Rotating before bounding: a cluster–Ising model on an open chain of four sites

Each site has a spin ½ with Pauli matrices X, Y, Z, and a string is a product of these. Enclose the lowest eigenvalue E₀ of
  (a) H = −X₁Z₂ − 2Z₁X₂Z₃ − 2Z₂X₃Z₄ − Z₃X₄ − 4Z₁Z₂ − 2Z₂Z₃ − 4Z₃Z₄
  (b) H = −4X₁Z₂ − 2Z₁X₂Z₃ − 4Z₂X₃Z₄ − 4Z₃X₄ + 3Z₁Z₂ + 3Z₂Z₃ − Z₃Z₄
  (c) H = −4X₁Z₂ − 4Z₁X₂Z₃ − 4Z₂X₃Z₄ − 2Z₃X₄ + Z₁Z₂ + 4Z₂Z₃ + 4Z₃Z₄

Bounds, including intermediate ones, are rounded outwards (lower ones down, upper ones up). Percentages come from the rounded numbers as printed.

(a) A sum Σ aP of mutually anticommuting strings squares to Σ a², so it is at least −√(Σ a²). Splitting the terms into such groups,
  −4Z₁Z₂ − 2Z₁X₂Z₃ ≥ −√(16 + 4) = −2√5
  −2Z₂Z₃ − 2Z₂X₃Z₄ ≥ −√(4 + 4) = −2√2
  −Z₃X₄ − 4Z₃Z₄ ≥ −√(1 + 16) = −√17
  −X₁Z₂ ≥ −1
and E₀ ≥ −1 − 2√2 − 2√5 − √17 ≥ −12.4237.

A unitary U = exp(iθG/2) keeps the spectrum but changes this bound, so G and θ can be chosen to improve it. A string P that anticommutes with G becomes U†PU = cP + i·sPG, where c = cos θ and s = sin θ. G = Y₂Z₃ with c = 0.6, s = 0.8 sends
  −X₁Z₂ → −0.6X₁Z₂ − 0.8X₁X₂Z₃, −2Z₁X₂Z₃ → −1.2Z₁X₂Z₃ + 1.6Z₁Z₂, −4Z₁Z₂ → −2.4Z₁Z₂ − 3.2Z₁X₂Z₃, −2Z₂Z₃ → −1.2Z₂Z₃ − 1.6X₂
and gives H′ = −0.6X₁Z₂ − 0.8X₁X₂Z₃ − 4.4Z₁X₂Z₃ − 0.8Z₁Z₂ − 2Z₂X₃Z₄ − Z₃X₄ − 1.2Z₂Z₃ − 1.6X₂ − 4Z₃Z₄.
G = Y₄ with c = 0.96, s = −0.28 sends
  −2Z₂X₃Z₄ → −1.92Z₂X₃Z₄ + 0.56Z₂X₃X₄, −Z₃X₄ → −0.96Z₃X₄ − 0.28Z₃Z₄, −4Z₃Z₄ → −3.84Z₃Z₄ + 1.12Z₃X₄
and gives H″ = −0.6X₁Z₂ − 0.8X₁X₂Z₃ − 4.4Z₁X₂Z₃ − 0.8Z₁Z₂ − 1.92Z₂X₃Z₄ + 0.56Z₂X₃X₄ + 0.16Z₃X₄ − 4.12Z₃Z₄ − 1.2Z₂Z₃ − 1.6X₂.

Grouping again,
  −1.6X₂ − 0.6X₁Z₂ − 0.8Z₁Z₂ ≥ −1.887
  −0.8X₁X₂Z₃ − 4.4Z₁X₂Z₃ − 1.2Z₂Z₃ ≥ −4.631
  0.56Z₂X₃X₄ + 0.16Z₃X₄ ≥ −0.583
  −1.92Z₂X₃Z₄ − 4.12Z₃Z₄ ≥ −4.546
so E₀ ≥ −11.647.

For an upper bound, use the original H and take these blocks side by side (unnormalized, with Z = 1 on ↑):
  7|↑⟩ + |↓⟩ on site 1, with ⟨X₁⟩ = 7/25, ⟨Z₁⟩ = 24/25
  7|↑↑↑⟩ + |↑↑↓⟩ + |↑↓↑⟩ − |↑↓↓⟩ + |↓↑↑⟩ on sites 2, 3 and 4, with ⟨Z₂⟩ = 51/53, ⟨X₂Z₃⟩ = 14/53, ⟨Z₂Z₃⟩ = 47/53, ⟨Z₃X₄⟩ = ⟨Z₂X₃Z₄⟩ = 16/53, ⟨Z₃Z₄⟩ = 49/53
A term's mean is the product of its parts' means in the blocks. This gives ⟨H⟩ = −(7/25)·(51/53) − 2·(24/25)·(14/53) − 2·(16/53) − 16/53 − 4·(24/25)·(51/53) − 2·(47/53) − 4·(49/53) = −575/53 ≤ −10.8490.

Hence −11.647 ≤ E₀ ≤ −10.8490, a gap of 7.4% of the trial energy's depth below the spectrum's mean (at 0). Numerically (uncertified) E₀ ≈ −11.0782, so the lower bound has 71% of the slack.

(b) Grouping the terms,
  −4X₁Z₂ + 3Z₁Z₂ ≥ −√(16 + 9) = −5
  3Z₂Z₃ − 4Z₂X₃Z₄ ≥ −√(9 + 16) = −5
  −4Z₃X₄ − Z₃Z₄ ≥ −√(16 + 1) = −√17
  −2Z₁X₂Z₃ ≥ −2
and E₀ ≥ −12 − √17 ≥ −16.1232.

G = Y₃Z₄ with c = 0.6, s = 0.8 sends
  −2Z₁X₂Z₃ → −1.2Z₁X₂Z₃ − 1.6Z₁X₂X₃Z₄, −4Z₂X₃Z₄ → −2.4Z₂X₃Z₄ + 3.2Z₂Z₃, 3Z₂Z₃ → 1.8Z₂Z₃ + 2.4Z₂X₃Z₄, −Z₃Z₄ → −0.6Z₃Z₄ − 0.8X₃
and gives H′ = −4X₁Z₂ − 1.2Z₁X₂Z₃ − 1.6Z₁X₂X₃Z₄ + 5Z₂Z₃ − 4Z₃X₄ + 3Z₁Z₂ − 0.6Z₃Z₄ − 0.8X₃.
G = Y₁ with c = 0.6, s = 0.8 sends
  −4X₁Z₂ → −2.4X₁Z₂ + 3.2Z₁Z₂, −1.2Z₁X₂Z₃ → −0.72Z₁X₂Z₃ − 0.96X₁X₂Z₃, −1.6Z₁X₂X₃Z₄ → −0.96Z₁X₂X₃Z₄ − 1.28X₁X₂X₃Z₄, 3Z₁Z₂ → 1.8Z₁Z₂ + 2.4X₁Z₂
and gives H″ = 5Z₁Z₂ − 0.72Z₁X₂Z₃ − 0.96X₁X₂Z₃ − 0.96Z₁X₂X₃Z₄ − 1.28X₁X₂X₃Z₄ + 5Z₂Z₃ − 4Z₃X₄ − 0.6Z₃Z₄ − 0.8X₃.

Grouping again,
  5Z₁Z₂ − 0.96Z₁X₂X₃Z₄ ≥ −5.092
  −0.8X₃ − 0.96X₁X₂Z₃ − 0.72Z₁X₂Z₃ + 5Z₂Z₃ ≥ −5.204
  −4Z₃X₄ − 0.6Z₃Z₄ ≥ −4.045
  −1.28X₁X₂X₃Z₄ ≥ −1.28
so E₀ ≥ −15.621.

For an upper bound, use the rotated H and take the state with Z₁Z₂ = Z₂Z₃ = −1, Z₃X₄ = X₁X₂X₃Z₄ = 1. Only products of the fixed strings have nonzero means, so ⟨Z₁X₂Z₃⟩ = ⟨X₁X₂Z₃⟩ = ⟨Z₁X₂X₃Z₄⟩ = ⟨Z₃Z₄⟩ = ⟨X₃⟩ = 0. This gives ⟨H″⟩ = 5·(−1) − 1.28 + 5·(−1) − 4 = −15.28.

Hence −15.621 ≤ E₀ ≤ −15.28, a gap of 2.2% of the trial energy's depth below the spectrum's mean (at 0). Numerically E₀ ≈ −15.5204, so the upper bound has 70% of the slack.

(c) Grouping the terms,
  −4X₁Z₂ + Z₁Z₂ ≥ −√(16 + 1) = −√17
  −4Z₁X₂Z₃ + 4Z₂Z₃ ≥ −√(16 + 16) = −4√2
  −4Z₂X₃Z₄ + 4Z₃Z₄ ≥ −√(16 + 16) = −4√2
  −2Z₃X₄ ≥ −2
and E₀ ≥ −2 − 8√2 − √17 ≥ −17.4369.

G = Z₂Y₃ with c = 0.6, s = −0.8 sends
  −4Z₂X₃Z₄ → −2.4Z₂X₃Z₄ − 3.2Z₃Z₄, −2Z₃X₄ → −1.2Z₃X₄ + 1.6Z₂X₃X₄, 4Z₂Z₃ → 2.4Z₂Z₃ − 3.2X₃, 4Z₃Z₄ → 2.4Z₃Z₄ − 3.2Z₂X₃Z₄
and gives H′ = −4X₁Z₂ − 4Z₁X₂Z₃ − 5.6Z₂X₃Z₄ − 0.8Z₃Z₄ − 1.2Z₃X₄ + 1.6Z₂X₃X₄ + Z₁Z₂ + 2.4Z₂Z₃ − 3.2X₃.

Grouping again,
  −4X₁Z₂ + Z₁Z₂ ≥ −4.124
  −3.2X₃ − 4Z₁X₂Z₃ ≥ −5.123
  2.4Z₂Z₃ + 1.6Z₂X₃X₄ − 5.6Z₂X₃Z₄ ≥ −6.3
  −1.2Z₃X₄ − 0.8Z₃Z₄ ≥ −1.443
so E₀ ≥ −16.99.

For an upper bound, use the original H and start from the state with X₁Z₂ = Z₁X₂Z₃ = Z₃X₄ = Z₂X₃Z₄ = 1. Apply U in turn for
  G = Y₄, c₁ = 4/5, s₁ = −3/5
  G = Z₁Y₂, c₂ = 15/17, s₂ = −8/17
Only products of the fixed strings have nonzero means in the starting state, so ⟨X₁Z₂⟩ = 1, ⟨Z₁X₂Z₃⟩ = c₂ = 15/17, ⟨Z₂X₃Z₄⟩ = c₁c₂ = 12/17, ⟨Z₃X₄⟩ = c₁ = 4/5, ⟨Z₁Z₂⟩ = 0, ⟨Z₂Z₃⟩ = s₂ = −8/17, ⟨Z₃Z₄⟩ = s₁ = −3/5. This gives ⟨H⟩ = −4 − 4·(15/17) − 4·(12/17) − 2·(4/5) + 4·(−8/17) + 4·(−3/5) = −276/17 ≤ −16.2352.

Hence −16.99 ≤ E₀ ≤ −16.2352, a gap of 4.6% of the trial energy's depth below the spectrum's mean (at 0). Numerically E₀ ≈ −16.3865, so the lower bound has 80% of the slack.